Extinction rate of a population with threshold infection, pair annihilation and gap filling

Each site of an infinite chain is empty (0) or holds a particle (1). Strings of adjacent sites change as follows:
1 → 0 at rate 1
100 → 110, 001 → 011 and 101 → 111 at rate 0.5 each
11 → 00 at rate 1
101 → 111 at rate 1
Bound the gap α above the empty state: the supremum of the rates at which the mean particle number decays exponentially from every finite start.

Bounds are rounded outwards (lower ones down, upper ones up). The percentage width comes from the printed bounds.

Let [w] count the occurrences of a pattern w, with * for any site, and let a prime denote the expected rate of change. Empty sites can be eliminated, as in [10] = [1] − [11]. Then
[1]′ = −3[11] + 0.5[1*1] − 0.5[111]
[11]′ = [1] − 4[11] + 2[1*1] − 4[111]
[111]′ = [11] + 1.5[1*1] − 7.5[111] + [1*11] + [11*1] − 4[1111]

Lower bounds. These equations need not close. It is enough to find a combination F, at least a multiple of the particle number, with F′ ≤ −γF in every finite configuration; then α ≥ γ.
- F = [1] has F′ = −3[11] + 0.5[1*1] − 0.5[111]. On the configurations 1, 11, 101, 111, 1001, 1011, 1101, 1111, −F′/F is 0, 1.50, −0.25, 2.00, 0, 0.83, 0.83, 2.25. In general −F′ + 0.5F = 3.5[11] + 0.5[001] ≥ 0, which does not show decay.
- F = 20[1] − 11[11] = 9[1] + 11[01] has F′ = −11[1] − 16[11] − 12[1*1] + 34[111]. On the configurations 1, 11, 101, 111, 1001, 1011, 1101, 1111, −F′/F is 0.55, 1.31, 0.85, 1.13, 0.55, 1.24, 1.24, 1.02. In general −F′ − 0.55F = 0.05[11] + 22[011] + 12[101] ≥ 0, so α ≥ 0.55.
- F = 6[1] − 5[11] + 2[111] = 3[1] + [01] + 2[010] has F′ = −5[1] + 4[11] − 4[1*1] + 2[111] + 2[1*11] + 2[11*1] − 8[1111]. On the configurations 1, 11, 101, 111, 1001, 1011, 1101, 1111, −F′/F is 0.83, 0.86, 1.17, 0.90, 0.83, 1.00, 1.00, 1.23. In general −F′ − 0.83F = 0.02[1] + 0.15[11] + 0.34[111] + 2[0101] + 2[1010] + 4[1111] ≥ 0, so α ≥ 0.83.

Upper bounds. Ending the process once its particles span more than 3 sites only speeds the decay. The shapes 1, 11, 101, 111 then have the generator G = [[−2,1,0,0], [2,−4,0,1], [2,0,−4.5,1.5], [2,2,1,−6]]. The vector f = (4, 4, 4, 4) has −Gf = (4, 4, 4, 4) ≤ 1.00f, so α ≤ 1.00. Widths 2, 4, 6, 9, 12 with f optimized give 1.27, 0.921, 0.8804, 0.87355, 0.873158 (the last in 5 s).

An F with F′ ≥ −γF likewise gives α ≤ γ. Linear programs over the patterns up to each length, verified in integers, give:
length | α ≥ | α ≤ | seconds
1 | fails (≈ −0.50) | 3.00 | 0.2
2 | 0.550 | 1.58 | 0.2
3 | 0.848 | 1.17 | 0.2
4 | 0.8671 | 0.945 | 0.2
5 | 0.87243 | 0.896 | 0.3
6 | 0.87303 | 0.8808 | 0.7
8 | 0.873130 | 0.8742 | 12

So 0.873130 ≤ α ≤ 0.873158, a width of 0.0032% of the upper bound. Of the lengths tried, 2 is the first to prove exponential extinction.